Lattice gas on a chain with the infinite-range repulsion 243(1/3)ʳ, altered at short range

Each site of an infinite chain holds at most one classical particle, and every pair at distance r costs V(r) = 243(1/3)ʳ, except that V(4) = 9. Bound the least energy per site, E₀, over all configurations of density θ = 3/11, 3/10, 4/11 or 7/11.

Bounds, including those on the terms of a sum, are rounded outwards (lower ones down, upper ones up). Gaps come from the printed bounds.

Number the particles along the chain. The distance from one to its k-th successor is an integer with mean k/θ. If a potential U is convex, Jensen's inequality says that it costs least when that distance takes only the two nearest integers. Summing over k gives Hubbard's lower bound.

Here V = 81, 27, 9, 9, 1, 1/3, … is not convex, as its second difference is −8 at r = 4. The greatest convex U below V differs from it in U(4) = 5.

Another bound treats distances below R exactly, by a linear program over the frequencies of R-site windows. The positive tail can be dropped, or kept as a convex potential by extending it linearly inwards. For R = 5 the extension is 11/3, 3, 7/3 and 5/3 at r = 1, 2, 3 and 4, which leaves 232/3, 24, 20/3 and 22/3 for the windows. Hubbard's bound on the convex part is then added to theirs.

At θ = 3/11, k = 1 to 3 cost at least (U(3) + 2U(4))/3 ≥ 6.33333, (2U(7) + U(8))/3 ≥ 0.08641 and U(11) ≥ 0.00137 per particle. Each further 3 in k adds 11 to the distances, and all those terms add at least 0.000028. The sum, times θ, gives E₀ ≥ 1.7512. The most even pattern, 10010001000 repeated, has E ≤ 2.4785. Repeating 10010010000 does better, with E ≤ 1.7647. So Hubbard's bound leaves a gap of 0.77% of that energy. The table gives the lower bounds from windows, with their gaps.

R | tail dropped | tail kept
5 | 1.6363 (7.3%) | 1.7512 (0.77%)
6 | 1.7272 (2.1%) | 1.7512 (0.77%)
8 | 1.7575 (0.41%) | 1.7646 (0.0057%)
10 | 1.7643 (0.023%) | 1.7646 (0.0057%)

So 1.7646 ≤ E₀ ≤ 1.7647, which meet to within rounding.

At θ = 3/10, k = 1 to 3 cost at least (2U(3) + U(4))/3 ≥ 7.66666, (U(6) + 2U(7))/3 ≥ 0.18518 and U(10) ≥ 0.00411 per particle. Each further 3 in k adds 10 to the distances, and all those terms add at least 0.00012. The sum, times θ, gives E₀ ≥ 2.3568. The most even pattern, 1001001000 repeated, has E ≤ 2.7569. Domains that repeat 10010010010010000 on 17/20 and 100 on 3/20 of the chain do better, with E ≤ 2.3725. So Hubbard's bound leaves a gap of 0.66%.

R | tail dropped | tail kept
5 | 2.2500 (5.2%) | 2.3568 (0.66%)
6 | 2.3000 (3.1%) | 2.3568 (0.66%)
8 | 2.3666 (0.25%) | 2.3716 (0.038%)
10 | 2.3722 (0.013%) | 2.3724 (0.0042%)

So 2.3724 ≤ E₀ ≤ 2.3725, which meet to within rounding.

At θ = 4/11, k = 1 to 4 cost at least (U(2) + 3U(3))/4 = 13.5, (U(5) + U(6))/2 ≥ 0.66666, (3U(8) + U(9))/4 ≥ 0.03086 and U(11) ≥ 0.00137 per particle. Each further 4 in k adds 11 to the distances, and all those terms add at least 0.000080. The sum, times θ, gives E₀ ≥ 5.1632. Particles at ⌊k/θ⌋ repeat 10100100100 and have just these distances, at all of which U = V, so they are a ground state, and the same series, rounded up, gives E₀ ≤ 5.1633.

At θ = 7/11, k = 1 to 7 cost at least (3U(1) + 4U(2))/7 ≥ 50.14285, (6U(3) + U(4))/7 ≥ 8.42857, (2U(4) + 5U(5))/7 ≥ 2.14285, (5U(6) + 2U(7))/7 ≥ 0.26984, (U(7) + 6U(8))/7 ≥ 0.04761, (4U(9) + 3U(10))/7 ≥ 0.00881 and U(11) ≥ 0.00137 per particle. Each further 7 in k adds 11 to the distances, and all those terms add at least 0.00033. The sum, times θ, gives E₀ ≥ 38.845. The most even pattern, 11011011010 repeated, has E ≤ 39.936. No period of up to 18 sites does better. So Hubbard's bound leaves a gap of 2.7%.

R | tail dropped | tail kept
5 | 39.272 (1.7%) | 39.935 (0.0025%)
6 | 39.727 (0.52%) | 39.935 (0.0025%)
8 | 39.909 (0.068%) | 39.935 (0.0025%)
10 | 39.933 (0.0075%) | 39.935 (0.0025%)

So 39.935 ≤ E₀ ≤ 39.936, which meet to within rounding.

The linear programs took 0.4 s.